Anisotropic chiral Rabi model: fourth level of a sector

A doublet (σz = ±1, σ₊ = σ₋† = |↑⟩⟨↓|) couples to untruncated oscillators a and b. In units of a's quantum,
H = a†a + 2b†b + (aσ₊ + a†σ₋) + 0.8(b†σ₊ + bσ₋).
Enclose the fourth-lowest eigenvalue E among the states that H connects to |0,0,↓⟩ (no quanta in a, none in b).

Bounds are rounded outwards (lower ones down, upper ones up). Gaps come from the printed numbers.

aσ₊ annihilates |0,0,↓⟩, and b†σ₊ and a†σ₋ alternately generate |0,0,↓⟩, |0,1,↑⟩, |1,1,↓⟩, |1,2,↑⟩, |2,2,↓⟩, …. In this chain d(n) = ⟨n|H|n⟩ and β(n) = ⟨n−1|H|n⟩², counting sites from 0.
|j,j,↓⟩: d(2j) = j + 2j = 3j, β(2j) = j.
|j,j+1,↑⟩: d(2j+1) = j + 2(j+1) = 3j + 2, β(2j+1) = 0.64(j+1).
Thus d = 0, 2, 3, 5, 6, 8, 9, 11, … and β = 0, 0.64, 1, 1.28, 2, 1.92, 3, 2.56, ….

For any weight q > 0, a link can lower the energy by at most qψ(n)² + (β/q)ψ(n−1)², by a completed square. So H ≥ diag R, with R(n) = d(n) − q(n) − β(n+1)/q(n+1) and q(0) = 0. For the tail, q(2j) = 1.25j and q(2j+1) = 0.8(j+1) give
R(2j) = 3j − 1.25j − 0.8 = 1.75j − 0.8,
R(2j+1) = 3j + 2 − 0.8(j+1) − 0.8 = 2.2j + 0.4.
Beyond site 8, R(n) ≥ R(10) = 7.95 ≥ x = 4.362, so there the pivots of H − x, eliminated inwards by p(n) = d(n) − x − β(n+1)/p(n+1), are at least q(n). From q(9) = 4, rounding down:
p(8): 7.638 − 3.2/4 → 6.838
p(7): 6.638 − 4/6.838 → 6.053
p(6): 4.638 − 2.56/6.053 → 4.215
p(5): 3.638 − 3/4.215 → 2.926
p(4): 1.638 − 1.92/2.926 → 0.981
p(3): 0.638 − 2/0.981 → −1.401
p(2): −1.362 + 1.28/1.401 → −0.449
p(1): −2.362 + 1/0.449 → −0.135
p(0): −4.362 + 0.64/0.135 → 0.378
With three negative pivots, Sylvester's law of inertia allows at most three levels below x, so E ≥ 4.362.

Cutting the chain after site 8 can only raise each level (Ritz). At x = 4.364, rounding up:
p(8): 7.636 → 7.636
p(7): 6.636 − 4/7.636 → 6.113
p(6): 4.636 − 2.56/6.113 → 4.218
p(5): 3.636 − 3/4.218 → 2.925
p(4): 1.636 − 1.92/2.925 → 0.98
p(3): 0.636 − 2/0.98 → −1.404
p(2): −1.364 + 1.28/1.404 → −0.452
p(1): −2.364 + 1/0.452 → −0.151
p(0): −4.364 + 0.64/0.151 → −0.125
Four are negative, so E < 4.364.

Likewise, with more digits and enough sites to converge, for levels 1 to 5:
level | uncoupled | lower | upper
1 | 0 | −0.3209 | −0.3208
2 | 2 | 1.4989 | 1.4990
3 | 3 | 3.0583 | 3.0584
4 | 5 | 4.3632 | 4.3633
5 | 6 | 6.0809 | 6.0810
Levels 3 and 4 stay at least 1.30 apart.

Levels 3 to 5 have the mean spacing D ≈ 1.51. Each row is a separate certificate, whose pivots keep more digits than the worked ones.
last site kept | lower (pivots) | upper (chain cut there) | gap/D | time
3 | 2.70 (tail) | 5.57 | 1.9 | 4 ms
4 | 4.30 | 4.62 | 0.21 | 3 ms
6 | 4.357 | 4.369 | 0.0079 | 5 ms
7 | 4.36300 | 4.36377 | 5.1e-4 | 4 ms
9 | 4.3632658 | 4.3632682 | 1.6e-6 | 3 ms
11 | 4.3632668262 | 4.3632668291 | 1.9e-9 | 4 ms
(tail): set by the least R further out.

The uncertified eigenvector's largest weights are 38% on |2,2,↓⟩, 28% on |1,1,↓⟩ and 18% on |1,2,↑⟩, with ⟨a†a⟩ ≈ 1.44, ⟨b†b⟩ ≈ 1.76 and ⟨σz⟩ ≈ −0.350.